Bounds on the spin states of ions of spin 1/2 and 3/2 joined by a ligand at 80°

The cluster has six orbitals and eight electrons, with model parameters in eV:
- ion A: orbital d₁ at ε = 0; U = 4
- ligand L: orbitals x and y at ε = −6; U = 4, J = 1.2
- ion B: orbitals d₁, d₂ and d₃ at ε = −4.8; U = 4, J = 0.8
Each atom has Σ εᵢnᵢ + U Σ nᵢ↑nᵢ↓, plus Kanamori's (U − 5J/2)nᵢnⱼ − 2J Sᵢ·Sⱼ + J(c†ᵢ↑c†ᵢ↓cⱼ↓cⱼ↑ + h.c.) for each pair of its orbitals. The hopping −t Σσ (c†ᵢσ cⱼσ + h.c.) has t = 0.77 for A(d₁)–L(x); t = −0.77 for B(d₁)–L(x); t = 0.92 for A(d₁)–L(y) and B(d₁)–L(y).

E(S) is this finite model's lowest energy with total spin S, measured from −21.6 eV, the rounded minimum without hopping. Which spin is lowest, and how much of the Hilbert space does a proof need?

Bounds are rounded outwards (lower ones down, upper ones up, after a tiny safety margin that can shift even round values). Differences and percentages come from the printed numbers, and those marked ≤ are rounded up.

Write n(s) for an atom with n electrons and spin s. The atomic multiplets used below are
- A: 0(0) at 0; 1(1/2) at 0; 2(0) at 4
- L: 2(1) at −11.6; 2(0) at −9.2 and −6.8; 3(1/2) at −12; 4(0) at −12
- B: 2(1) at −8; 3(3/2) at −9.6; 3(1/2) at −7.2; 4(1) at −5.6; 4(0) at −4

Sort the states of spin S into classes by the multiplet on each atom. If a state's parts have lengths xₖ, then ⟨H⟩ ≥ Σ fₖxₖ² − 2Σ τₖₗxₖxₗ, where fₖ is class k's atomic energy and τₖₗ, for l < k, is the norm of the hopping between two classes. So this comparison matrix's lowest eigenvalue bounds E(S) from below. H also conserves the parity of the electron count in each of {A(d₁), L(x), L(y), B(d₁)}, B(d₂) and B(d₃), so each parity sector can have its own matrix, and E(S) is at least the least of their bounds. Numerically a lowest state lies in (even, odd, odd) for S = 1 and 2. There the matrix has 12 classes for S = 1 and four classes for S = 2.

class | A L B | f | τ to earlier rows, S = 1 | τ to earlier rows, S = 2 | x² at the bound, S = 2 | true weight
1 | 1(1/2) 4(0) 3(3/2) | 0 | – | – | 0.864 | 0.864
2 | 1(1/2) 4(0) 3(1/2) | 2.4 | – | no such state | – | –
3 | 0(0) 4(0) 4(1) | 4 | – | no such state | – | –
4 | 1(1/2) 3(1/2) 4(1) | 4 | 1.20 to 1, 1.20 to 2, 1.70 to 3 | 1.20 to 1 | 0.066 | 0.066
5 | 2(0) 3(1/2) 3(3/2) | 4 | 1.20 to 1 | 1.20 to 1 | 0.066 | 0.066
6 | 1(1/2) 3(1/2) 4(0) | 5.6 | 1.20 to 2 | no such state | – | –
7 | 2(0) 4(0) 2(1) | 5.6 | 1.39 to 5 | no such state | – | –
8 | 2(0) 3(1/2) 3(1/2) | 6.4 | 1.20 to 2, 0.980 to 7 | no such state | – | –
9 | 2(0) 2(1) 4(1) | 8.4 | 1.20 to 4, 0.693 to 5, 0.980 to 8 | 1.20 to 4, 1.20 to 5 | 0.004 | 0.004
10 | 2(0) 2(1) 4(0) | 10 | 1.20 to 6, 1.20 to 8 | no such state | – | –
11 | 2(0) 2(0) 4(1) | 10.8 | 1.20 to 4, 0.980 to 5, 0.693 to 8 | no such state | – | –
12 | 2(0) 2(0) 4(1) | 13.2 | 1.20 to 4, 0.980 to 5, 0.693 to 8 | no such state | – | –

With their entries unrounded, the matrices' lowest eigenvalues are at least −0.84089 and −0.66253. Next, keep all states below a cut in f. Alone they give an upper bound. Keeping their coupling to the rest, whose own block is replaced by floors from its comparison matrix, gives a lower bound. For S = 2 the cuts keep 1, 1, 9, 12 and 15 of 15 states. The last row is a verified diagonalization, and the others took 0.2 s in all.

method | E(1) | E(2)
classes by charge alone | ≥ −1.1347 | ≥ −0.6717
classes by multiplet | ≥ −0.9517 | ≥ −0.6717
classes by multiplet and parity | ≥ −0.8409 | ≥ −0.6626
cut at 1 eV | [−0.841, 0.001] | [−0.663, 0.001]
cut at 3 eV | [−0.841, 0.001] | [−0.663, 0.001]
cut at 6 eV | [−0.6613, −0.6241] | [−0.6614, −0.6227]
cut at 10 eV | [−0.6587, −0.6372] | [−0.6614, −0.6613]
cut at 16 eV | [−0.6587, −0.6586] | [−0.6614, −0.6613]
all states | [−0.65868, −0.65867] | [−0.66132, −0.66131]

For S = 2 the multiplet bound in the sector shown misses the last row's upper end by 0.00122 eV, or 0.18% of |E(2)|, which measures the gain from hopping. Making the true state's couplings between classes all negative changes nothing, so the slack comes from its parts not attaining the norms and floors. The ground state is a quintet, as the same diagonalization puts the spins not shown at or above 1.288 eV, and the triplet is 2.63 to 2.65 meV higher. Given its upper bound, the rows down to the cut at 6 eV already exclude the other spin shown. Comparing the bounds by multiplet and parity with each other would wrongly favour S = 1.

With every hopping scaled, the bound by multiplet and parity and a numerical eigenvector give these brackets.

factor | E(1) | E(2) | width/|E(2)|
0.25 | [−0.04549, −0.04469] | [−0.04472, −0.04470] | ≤0.05%
0.5 | [−0.189, −0.175] | [−0.17587, −0.17576] | 0.063%
1.5 | [−2.051, −1.363] | [−1.3746, −1.3705] | 0.30%
2 | [−3.635, −2.215] | [−2.2349, −2.2266] | 0.37%